Ground-state bootstrap of three planar rotors with ferromagnetic coupling

The angles φⱼ have period 2π, and nⱼ = −i ∂/∂φⱼ has no cut-off. H = 0.5n₁² + n₂² + n₃² + V, with
  V = −3 cos(φ₁ − φ₃) − 3 cos(φ₂ − φ₃) − cos 3φ₁ − 6 cos 3φ₂.
Bound the ground energy E₀ on both sides.

Bounds are rounded outwards (lower ones down, upper ones up). Gaps and growth factors come from the printed numbers.

The ground state is invariant under (φ₁, φ₂, φ₃) → (−φ₁, −φ₂, −φ₃). For an angle θ, write i[H, θ] = 2κm with [θ, m] = i, and V′ = i[m, V]. The stationarity of m sin tθ is the recursion 2κt⟨m cos tθ m⟩ = ⟨V′ sin tθ⟩ − ½κt³⟨cos tθ⟩. For instance, at t = 1:
  θ = 3φ₁: κ = 4.5, m = (1/3)n₁, V′ = sin(φ₁ − φ₃) + sin 3φ₁
    ⟨m cos θ m⟩ = (2 − 9⟨cos 3φ₁⟩ + 2⟨cos(2φ₁ + φ₃)⟩ − 2⟨cos(4φ₁ − φ₃)⟩ − 2⟨cos 6φ₁⟩)/36
  θ = φ₁ − φ₃: κ = 1.5, m = (n₁ − 2n₃)/3, V′ = 3 sin(φ₁ − φ₃) + 2 sin(φ₂ − φ₃) + sin 3φ₁
    ⟨m cos θ m⟩ = (6 − 3⟨cos(φ₁ − φ₃)⟩ + 4⟨cos(φ₁ − φ₂)⟩ + 2⟨cos(2φ₁ + φ₃)⟩ − 6⟨cos(2φ₁ − 2φ₃)⟩ − 4⟨cos(φ₁ + φ₂ − 2φ₃)⟩ − 2⟨cos(4φ₁ − φ₃)⟩)/12
  θ = 3φ₂: κ = 9, m = (1/3)n₂, V′ = sin(φ₂ − φ₃) + 6 sin 3φ₂
    ⟨m cos θ m⟩ = (6 − 9⟨cos 3φ₂⟩ + ⟨cos(2φ₂ + φ₃)⟩ − ⟨cos(4φ₂ − φ₃)⟩ − 6⟨cos 6φ₂⟩)/36

For a real periodic F, H is the local energy ε = (H exp F)/exp F plus a positive form in the operators ∂ⱼ − ∂ⱼF. Take
  F = 0.8 cos(φ₁ − φ₃) + 0.3 cos(φ₂ − φ₃) + 0.2 cos 3φ₁ + 0.4 cos 3φ₂
  ∂₁F = −0.8 sin(φ₁ − φ₃) − 0.6 sin 3φ₁
  ∂₂F = −0.3 sin(φ₂ − φ₃) − 1.2 sin 3φ₂
  ∂₃F = 0.8 sin(φ₁ − φ₃) + 0.3 sin(φ₂ − φ₃)
  ε = −1.38 − 1.8 cos(φ₁ − φ₃) − 0.24 cos(φ₁ − φ₂) − 2.4 cos(φ₂ − φ₃) − 0.1 cos 3φ₁ − 0.24 cos(2φ₁ + φ₃) − 2.4 cos 3φ₂ − 0.36 cos(2φ₂ + φ₃) + 0.48 cos(2φ₁ − 2φ₃) + 0.24 cos(φ₁ + φ₂ − 2φ₃) + 0.09 cos(2φ₂ − 2φ₃) + 0.24 cos(4φ₁ − φ₃) + 0.36 cos(4φ₂ − φ₃) + 0.09 cos 6φ₁ + 0.72 cos 6φ₂
A sum of squares proves ε ≥ −7.3, so E₀ ≥ −7.3.

At level L, an operator O combines products of up to L of V's exponentials, and of up to L − 1 with one nⱼ. Every state has ⟨O†O⟩ ≥ 0, and the ground state is stationary and has ⟨O†[H, O]⟩ ≥ 0 too. The least and greatest ⟨H⟩ that they allow bound E₀, by exactly checked semidefinite duals. The gap is from the lower bound to the best trial energy, relative to the energy gained from V, −E₀ ≈ 5.34.

L | operators | lower, from ⟨O†O⟩ alone | lower | upper | gap | seconds
1 | 12 | −6.59 | −6.17 | none | 0.16 | 0.08
2 | 68 | −5.49 | −5.397 | −0.16 | 0.010 | 14

Trial states give E₀ ≤ −5.19 (a product state) and E₀ ≤ −5.342 (all |nⱼ| ≤ 13). With constraints left out at level 2:

restriction | lower | distance from the best trial energy grows by
no exponential multiplies an nⱼ | −5.59 | ×4.5
only multiples of one term's angle | −5.48 | ×2.5
no new operator uses φ₂ − φ₃ | −5.51 | ×3.1

The constraints bound other means too. The last two columns are uncertified.

mean of | certified at level 2, with ⟨H⟩ ≤ the trial energy | an optimum of ⟨O†O⟩ ≥ 0 at level 1 | product state
cos(φ₁ − φ₃) | [0.757, 0.800] | 0.79 | 0.76
cos(φ₂ − φ₃) | [0.751, 0.802] | 0.79 | 0.79
cos 3φ₁ | [0.26, 0.41] | 0.48 | 0.40
cos 3φ₂ | [0.526, 0.588] | 0.60 | 0.57

Second-order perturbation theory gives −7.36, which is provably too low. The harmonic approximation min V + ½Σω, with min V ≈ −13 and ω ≈ 2.75, 4.01, 10.69, gives −4.275, which is provably too high.